Rydberg blockade on a king's graph with vacancies (18 atoms), at detuning Δ = 2

18 atoms sit on a square grid of spacing 1 (dots are empty):
  .  .  1  2  3
  4  5  6  .  7
  .  8  .  9 10
 11 12 13 14 15
  . 16 17  . 18
A radius of 1.6 blockades 37 pairs. No such pair may be doubly excited. In units of half the Rabi frequency, H = −Σ σˣᵢ − Δk on the allowed configurations, where k counts excited atoms and Δ = 2. Bound the lowest energy E₀.

Bounds, including those on Hψ/ψ, ⟨k⟩ and the cliques' levels, are rounded outwards (lower ones down, upper ones up). Widths come from the printed bounds.

Keeping the blockade only inside the cliques {1,5,6}, {2,3,7}, {4}, {8,11}, {9,10,14,15}, {12,13,16,17}, {18} enlarges the space, which can only lower the energy. Each clique is then a superatom whose drive grows as √size, with lowest level −(2 + √(4 + 4×4))/2 > −3.237, −(2 + √(4 + 4×3))/2 = −3, −(2 + √(4 + 4×2))/2 > −2.733 and −(2 + √(4 + 4×1))/2 > −2.415, so E₀ ≥ −2×3.237 − 2×3 − 2.733 − 2×2.415 = −20.037.

Off-diagonal elements are ≤ 0, so E₀ ≥ min Hψ/ψ for any ψ > 0 (Barta). The N(k) configurations with k excitations leave at most F(k) atoms free to be excited. Take ψ = 1.12ᵏ. Then Hψ/ψ (last column) is lowest for an excited set that leaves the most free:
k | N | such a set | its free atoms | F | −k/1.12 − 2k − 1.12F ≥
0 | 1 | {} | {1…18} | 18 | −20.16
1 | 18 | {3} | {1,4,5,6,8…18} | 15 | −19.7
2 | 116 | {1,3} | {4,8…18} | 12 | −19.23
3 | 335 | {1,3,4} | {9…18} | 10 | −19.88
4 | 445 | {1,3,4,11} | {9,10,13,14,15,17,18} | 7 | −19.42
5 | 256 | {1,3,4,10,18} | {11,12,13,16,17} | 5 | −20.07
6 | 61 | {1,3,4,10,11,18} | {13,17} | 2 | −19.6
7 | 5 | {1,3,4,9,11,17,18} | {} | 0 | −20.25
So this ψ gives E₀ ≥ −20.25. From above, ψ = 2.6ᵏ weights the rows by N×6.76ᵏ, mostly k = 4 (6.8%), k = 5 (26.4%), k = 6 (42.5%) and k = 7 (23.5%). The unrounded weights give ⟨k⟩ ≥ 5.811, so E₀ ≤ −(2 + 2/2.6)⟨k⟩ ≤ −16.09.

Now let ψ be any function of k. Barta gives E₀ ≥ −19.81 if every ratio r(k) = ψ(k+1)/ψ(k) has F(k)r(k) ≤ 19.81 − 2k − k/r(k−1). Rounding each down:
  r(0) = 19.81/18 → 1.1
  r(1) = (19.81 − 2 − 1/1.1)/15 → 1.126
  r(2) = (19.81 − 4 − 2/1.126)/12 → 1.169
  r(3) = (19.81 − 6 − 3/1.169)/10 → 1.124
  r(4) = (19.81 − 8 − 4/1.124)/7 → 1.178
  r(5) = (19.81 − 10 − 5/1.178)/5 → 1.113
  r(6) = (19.81 − 12 − 6/1.113)/2 → 1.209
and finally 19.81 − 14 − 7/1.209 ≈ 0.020 ≥ 0. This is a tridiagonal eigenproblem with squared off-diagonals (k+1)F(k) = 18, 30, 36, 40, 35, 30, 14. Rayleigh's upper bound replaces F(k) by its mean (k+1)N(k+1)/N(k), giving 18, 2²×116/18 ≈ 25.8, 3²×335/116 ≈ 26.0, 4²×445/335 ≈ 21.3, 5²×256/445 ≈ 14.4, 6²×61/256 ≈ 8.58, 7²×5/61 ≈ 4.02.

Barta's and Rayleigh's bounds, each optimized separately, with parameters counted after symmetry and widths relative to the 3.6708 that driving provably gains below −14:
  ψ(k), from the two tridiagonal eigenvalues (7 parameters): [−19.8057, −16.2143], 97.8%
  a factor per excited atom (18 parameters): [−18.6011, −17.6493], 26%
  × a function of k (24 parameters): [−18.2249, −17.6509], 16%
  × a factor per free atom (39 parameters, 0.7 s): [−17.7939, −17.6684], 3.4%
  × pair factors at distance 2 in the blockade graph (78 parameters, 3 s): [−17.7311, −17.6695], 1.7%
  eigenvector (all 1237 configurations): [−17.6709, −17.6708]

Eigenvectors also give E₀ ≥ −16.2697 at Δ = 1.75 and −19.1234 at 2.25. By concavity in Δ, the ground state's ⟨k⟩ lies between 4(17.6708 − 16.2697) = 5.6044 and 4(19.1234 − 17.6708) = 5.8104.